Closed-walk bounds for the Γ-matrix Kitaev model on the tetragonal lattice, K = (1, 2)

Eight-level systems, each with seven anticommuting Hermitian matrices Γ that square to 1, sit on the infinite tetragonal lattice (square layers in a simple stack). Its 3D cell has one site (A), and A(1,0,0) is A shifted by (1,0,0) cells. Each cell's three bonds form two symmetry classes:
class 1, K₁ = 1: A–A(1,0,0), A–A(0,1,0) (in a layer, making sheets)
class 2, K₂ = 2: A–A(0,0,1) (between layers, making chains)
A site uses a different Γ for each of its bonds in H = Σ K ΓᵢΓⱼ. Bound the ground-state energy per site, e, without assuming a flux sector.

Bounds are rounded outwards (lower ones down, upper ones up), and any percentage after “over” down. Gaps come from the printed bounds.

Kitaev's mapping turns H into free Majorana fermions with conserved bond signs uᵢⱼ = −uⱼᵢ = ±1. For the best signs, e = −⟨|ε|⟩/2, averaged over the eigenvalues ε of Mᵢⱼ = iKuᵢⱼ. Row sums show |ε| ≤ 8. The moments μₙ = ⟨εⁿ⟩ count closed walks, and odd loops cancel against their reverses. Let w₁, w₂ be the mean product of iu around these loops, from −1 (π flux) to 1:
w₁: A–A(1,0,0)–A(1,0,1)–A(0,0,1), two squares a cell
w₂: A–A(1,0,0)–A(1,1,0)–A(0,1,0), one square a cell
With ΣK² = 12 at A,
  μ₂ = 12
  μ₄ = 252 + 64w₁ + 8w₂
  μ₆ = 6312 + 3648w₁ + 528w₂ + 1272v
where −1 ≤ v ≤ 1 averages the 22 further loops a cell that 6 steps can trace.

Cauchy–Schwarz gives e ≥ −√μ₂/2 ≥ −1.7321. An even polynomial that touches t = |ε| from above at 3 and 5 uses more:
  17775 + 3811t² − 83t⁴ + t⁶ − 15360t = (t − 3)²(t − 5)²(79 + 16t + t²) ≥ 0.
Averaging gives 15360⟨|ε|⟩ ≤ 48903 − 1664w₁ − 136w₂ + 1272v, which is at most 51975, at w₁ = −1, w₂ = −1 and v = 1. So e ≥ −3465/2048 > −1.6919.

For a trial sector, take u = 1 along each bond as listed, but −1 on A(0,1,0)–A(0,2,0) and A(0,1,0)–A(0,1,1), repeated by (1,1,0), (1,−1,0) and (0,0,1). Then w₁ = −1 and w₂ = −1, and this sector has μ₄ = 180 and μ₆ = 3024. Hölder's inequality gives e ≤ −√(μ₂³/μ₄)/2 ≤ −1.5491, and polynomials under |ε| of degree 8 and 32 give −1.6417 and −1.6653. An uncertified band sum is −1.6656.

Any even polynomial above |ε| on [0, 8] bounds e from below once every loop is given its worst flux. A linear program picks one of each degree, and Sturm's theorem checks it. The last two columns describe the uncertified optimum, and like the gap they use the loop relations.
degree | loop types | e ≥ | with loop relations | relative gap to −1.6653 | touches at t | w₁, w₂
2 | 0 | −1.7321 | −1.7321 | 4.0% | 3.5 | –
4 | 2 | −1.7119 | −1.7119 | 2.8% | 3.4, 8.0 | −1, −1
6 | 8 | −1.6919 | −1.6732 | 0.47% | 2.5, 4.3 | −0.98, −0.98
8 | 39 | −1.6919 | −1.6719 | 0.40% | 2.4, 4.2, 8.0 | −1, −1
The 806 loop relations at degree 8 are among the linear inequalities that follow when two loops' signs fix that of a third.

The best lower bound is the table's entry for degree 8 with loop relations, from a separate polynomial that isn't printed. So −1.6719 ≤ e ≤ −1.6653. At degree 8 with the loop relations, w₁ ≥ −0.88 would force e ≥ −1.6648, so over 94% of those squares have π flux; and w₂ ≥ −0.45 would force e ≥ −1.6651, so over 72% of those squares have π flux.